The monomer–dimer gas on a two-dimensional net with coordination 3 and 5

The infinite net has sites A, B, C and D in each cell (r₁,r₂). The bonds are A–B, A–B(−1,0), A–C, A–D, A–D(0,−1), B–C, B–D(1,0), B–D(0,−1), C–D and their translates, where a bare letter means cell 0. Dimers cover bonds, no two sharing a site, with activity z = 1/4. Bound the pressure p = lim (ln Z)/N per site.

Bounds are rounded outwards (lower ones down, upper ones up). Gaps and percentages come from the printed numbers.

By Heilmann–Lieb the matching polynomial's roots are real, with squares x ≤ 4(5 − 1) = 16. So p is the mean of g(x) = ½ ln(1 + (1/4)x), whose derivatives alternate in sign. By Godsil, ⟨xᵏ⟩ counts closed walks of length 2k on the tree of self-avoiding paths.

From A, the paths of 1, 2, … steps number 5, 18, 56, 182, 580, and the closed walks of 2, 4, … steps 5, 5² + 4×4 + 2 = 43, 5³ + 2×5×18 + 4×4² + 2² + 56 = 429, then 4601 and 51533.
From B or D, the paths of 1, 2, … steps number 5, 18, 58, 182, 578, and the closed walks of 2, 4, … steps 5, 5² + 4×4 + 2 = 43, 5³ + 2×5×18 + 4×4² + 2² + 58 = 431, then 4643 and 52183.
From C, the paths of 1, 2, … steps number 3, 12, 44, 142, 456, and the closed walks of 2, 4, … steps 3, 3² + 3×4 = 21, 3³ + 2×3×12 + 3×4² + 44 = 191, then 1951 and 21219.
With four rings of 3 bonds per cell, the mean first departs from that on the tree of all non-reversing paths at k = 3: 753/2 − 6×4/4 = 741/2.

For k = 0, 1, …, the moments mₖ = ⟨xᵏ⟩ begin 1, 9/2, 75/2, 741/2, 7919/2, 88559/2, 1020327/2, 12007431/2. The means of (16 − x)xᵏ begin 23/2, 69/2, 459/2, 3937/2, 38145/2, 396617/2.

A Gauss, Radau or Lobatto rule replaces the spectrum by a few weighted nodes with the same moments up to order K, fixing none, one or both ends of x's range as nodes. The others are the roots of a polynomial that is orthogonal under the weight which vanishes at those ends. The rule integrates a Hermite interpolant of g, whose remainder has one sign, so rules with a node at 0 give lower bounds and the others upper bounds.
K = 1: Lobatto gives (23/32) g(0) + (9/32) g(16), so p ≥ 0.226.
   Gauss gives g(9/2), so p ≤ 0.377.
K = 2: Radau gives (23/50) g(0) + (27/50) g(25/3), so p ≥ 0.304.
   Radau gives (23/26) g(3) + (3/26) g(16) ≈ 0.248 + 0.093, so p ≤ 0.341.
K = 3: Lobatto gives (161/408) g(0) + 0.5548 g(153/23) + (87/1720) g(16) ≈ 0 + 0.2717 + 0.0407, so p ≥ 0.3124.
   Gauss, from the roots of 23x² − 269x + 348, gives 0.65434 g(1.4813) + 0.34566 g(10.214) ≈ 0.10307 + 0.21914, so p ≤ 0.3223.
K = 4: Radau, from the roots of 87x² − 1308x + 3737, gives 0.2980 g(0) + 0.4566 g(3.836) + 0.2454 g(11.20) ≈ 0 + 0.1535 + 0.1638, so p ≥ 0.3173.
   Radau, from the roots of 1449x² − 14720x + 15243, gives 0.593991 g(1.17037) + 0.383837 g(8.98837) + 0.02217 g(16) ≈ 0.07622 + 0.22603 + 0.01784, so p ≤ 0.3201.
K = 5: Lobatto, from the roots of 30486x² − 412461x + 1004293, gives 0.2686 g(0) + 0.43599 g(3.1844) + 0.28560 g(10.345) + 0.009819 g(16) ≈ 0 + 0.12766 + 0.18237 + 0.00790, so p ≥ 0.31793.
   Gauss, from the roots of 13362x³ − 246771x² + 1110551x − 694188, gives 0.48284 g(0.74274) + 0.333946 g(5.93013) + 0.183212 g(11.7953) ≈ 0.041119 + 0.151825 + 0.125813, so p ≤ 0.31876.
K = 6: Radau, from the roots of 347094x³ − 7579740x² + 46431729x − 68269969, gives 0.2193 g(0) + 0.37781 g(2.1516) + 0.2611 g(7.504) + 0.14183 g(12.182) ≈ 0 + 0.08131 + 0.13791 + 0.09911, so p ≥ 0.31833.
   Radau, from the roots of 4316002x³ − 73215324x² + 292752511x − 155921279, gives 0.4472 g(0.6274) + 0.328823 g(5.14514) + 0.21968 g(11.191) + 0.004322 g(16) ≈ 0.03258 + 0.13596 + 0.14657 + 0.00348, so p ≤ 0.31859.

Gaps are relative to the last row's midpoint, p ≈ 0.318, and some odd K are skipped.
K | p ≥ | p ≤ | gap/p
6 | 0.31833 | 0.31859 | 0.082%
7 | 0.318384 | 0.318463 | 0.025%
8 | 0.318422 | 0.318447 | 0.0079%
10 | 0.3184307 | 0.3184332 | 0.00079%
12 | 0.31843161 | 0.31843187 | 8.2×10⁻⁵%
These rules and 13 exact moments took 1 s. The Mayer series begins 9/16 − 75/128 + 247/256 − 7919/4096 ≈ −0.9919, with growing terms. Over a range of z, K = 8 gives:
z | p ≥ | p ≤
1/16 | 0.114186 | 0.114187
1/8 | 0.197002 | 0.197004
1/4 | 0.318422 | 0.318447
1/2 | 0.48102 | 0.48136
1 | 0.6820 | 0.6845
5/2 | 0.994 | 1.010

The covered share of the sites is ρ = ⟨zx/(1 + zx)⟩. Its derivatives in x alternate too, and the rules without the top node are Padé approximants. These are the first few.
ρ ≤ 9z/(2 + 9z) ≤ 0.5295
ρ ≥ 27z/(6 + 50z) ≥ 0.3648
ρ ≤ (207z + 696z²)/(46 + 538z + 696z²) ≤ 0.4253
ρ ≥ (783z + 5247z²)/(174 + 2616z + 7474z²) ≥ 0.4043
ρ ≤ (120258z + 1218789z² + 1388376z³)/(26724 + 493542z + 2221102z² + 1388376z³) ≤ 0.4119
K = 12 gives 0.4099128 ≤ ρ ≤ 0.4099161. The Bethe approximation, which ignores rings, gives p ≈ 0.31936, and that lies 0.29% of p above the upper bound.